Testing second-order perturbation theory for a linear rotor in an axial field

(a) A linear rotor has H = L² + V with V = (1/2) cos θ − cos²θ, in units of its rotational constant. E₀ is its lowest energy. Let C be the energy through second order in P = V. First order is too high and the second-order term is negative, which suggests E₀ ≥ C. Prove or refute this.
(b) As in (a), with V = cos θ − cos²θ.

Bounds are rounded outwards (lower ones down, upper ones up), and in the proof C is rounded towards E₀. Gaps and percentages come from the rounded numbers as printed.

(a) The ground state has no node, so work among functions of θ alone. Here ∇²ψ = ψ″ + ψ′ cot θ, with weight sin θ. With c = cos θ ∈ [−1, 1], V = c/2 − c².

Without P = c/2 − c² the state is φ = 1, at energy 0. Averaging over the normalized measure, ⟨cⁿ⁺²⟩/⟨cⁿ⟩ = (n + 1)/(n + 3) and odd moments vanish, so ⟨c²⟩ = 1/3 and ⟨c⁴⟩ = 1/5. Then the first order is ⟨−c² + c/2⟩ = −1/3. The correction gφ solves −∇²g = c² − c/2 − 1/3, and matching powers gives g = c²/6 − c/4. The second order is
  ⟨g(P + 1/3)⟩ = ⟨−c⁴/6 + c³/3 − 5c²/72 − c/12⟩ = −1/30 − 5/216 = −61/1080
so C = −1/3 − 61/1080 = −421/1080 > −0.3899.

Take ψ = 1 − c/3 + c²/6, so that ψ′ = (1/3 − c/3) sin θ. Averaging over the normalized measure, ⟨cⁿ⁺²⟩/⟨cⁿ⟩ = (n + 1)/(n + 3) and odd moments vanish, so ⟨c²⟩ = 1/3, ⟨c⁴⟩ = 1/5 and ⟨c⁶⟩ = 1/7. Then
  norm = ⟨c⁴/36 − c³/9 + 4c²/9 − 2c/3 + 1⟩ = 1/180 + 4/27 + 1 = 623/540
  kinetic = ⟨−c⁴/9 + 2c³/9 − 2c/9 + 1/9⟩ = −1/45 + 1/9 = 4/45
  potential = ⟨−c⁶/36 + c⁵/8 − c⁴/2 + 8c³/9 − 4c²/3 + c/2⟩ = −1/252 − 1/10 − 4/9 = −691/1260
and E₀ ≤ (4/45 − 691/1260)/(623/540) = −1737/4361 < −0.3983. That is less than C, so the claim is false.

A valid lower bound. For real W(θ), integrating ‖ψ′ + Wψ‖² by parts gives H = A†A + U, with A = d/dθ + W and U = V + div W − W², where div W = W′ + W cot θ. As A†A ≥ 0, E₀ ≥ inf U, and a number lies under U if the difference can be written with no negative term. With W = (bc + a) sin θ, U = b²c⁴ + 2abc³ + (a² − b² + 3b − 1)c² + (−2ab + 2a + 1/2)c − a² − b, and inf U is largest near a = −0.279 and b = 0.309. For W = (8c/25 − 7/25) sin θ,
  div W = 24c²/25 − 14c/25 − 8/25 and W² = −64c⁴/625 + 112c³/625 + 3c²/125 − 112c/625 + 49/625
  U = 64c⁴/625 − 112c³/625 − 8c²/125 + 149c/1250 − 249/625
  U + 9/20 = (c + 1/2)²[(1 − c)(112/625 − 64c/625) + 8/625] + (9/2500 − 3c/1250) ≥ 0
so E₀ ≥ −9/20 = −0.45.

So −0.4500 ≤ E₀ ≤ −0.3983, a gap of 4.7% of the zero-point energy (1.10). Numerically (uncertified) E₀ ≈ −0.39969. On the same scale the lower bound misses it by 4.6%, and the upper by 0.13%. C ≈ −0.38981 lies above the numerical E₀ by 0.90% of that scale.

(b) With c = cos θ ∈ [−1, 1], V = c − c².

Without P = c − c² the state is φ = 1, at energy 0. Averaging over the normalized measure, ⟨cⁿ⁺²⟩/⟨cⁿ⟩ = (n + 1)/(n + 3) and odd moments vanish, so ⟨c²⟩ = 1/3 and ⟨c⁴⟩ = 1/5. Then the first order is ⟨−c² + c⟩ = −1/3. The correction gφ solves −∇²g = c² − c − 1/3, and matching powers gives g = c²/6 − c/2. The second order is
  ⟨g(P + 1/3)⟩ = ⟨−c⁴/6 + 2c³/3 − 4c²/9 − c/6⟩ = −1/30 − 4/27 = −49/270
so C = −1/3 − 49/270 = −139/270 > −0.515.

Take ψ = 1 − c/2 + c²/4, so that ψ′ = (1/2 − c/2) sin θ. Averaging over the normalized measure, ⟨cⁿ⁺²⟩/⟨cⁿ⟩ = (n + 1)/(n + 3) and odd moments vanish, so ⟨c²⟩ = 1/3, ⟨c⁴⟩ = 1/5 and ⟨c⁶⟩ = 1/7. Then
  norm = ⟨c⁴/16 − c³/4 + 3c²/4 − c + 1⟩ = 1/80 + 1/4 + 1 = 101/80
  kinetic = ⟨−c⁴/4 + c³/2 − c/2 + 1/4⟩ = −1/20 + 1/4 = 1/5
  potential = ⟨−c⁶/16 + 5c⁵/16 − c⁴ + 7c³/4 − 2c² + c⟩ = −1/112 − 1/5 − 2/3 = −1471/1680
and E₀ ≤ (1/5 − 1471/1680)/(101/80) = −1135/2121 < −0.535. That is less than C, so the claim is false.

A valid lower bound. With W = (bc + a) sin θ, U = b²c⁴ + 2abc³ + (a² − b² + 3b − 1)c² + (−2ab + 2a + 1)c − a² − b, and inf U is largest near a = −0.523 and b = 0.227. For W = (9c/40 − 21/40) sin θ,
  div W = 27c²/40 − 21c/20 − 9/40 and W² = −81c⁴/1600 + 189c³/800 − 9c²/40 − 189c/800 + 441/1600
  U = 81c⁴/1600 − 189c³/800 − c²/10 + 149c/800 − 801/1600
  U + 3/5 = (1 − c)[(c + 1/2)²(89/800 − 81c/1600) + (1/8)(c + 3/4)² + (1/800 − 3c/6400)] ≥ 0
so E₀ ≥ −3/5 = −0.6.

So −0.600 ≤ E₀ ≤ −0.535, a gap of 4.5% of the zero-point energy (1.46). Numerically (uncertified) E₀ ≈ −0.5411. On the same scale the lower bound misses it by 4.0%, and the upper by 0.42%. C ≈ −0.5148 lies above the numerical E₀ by 1.8% of that scale.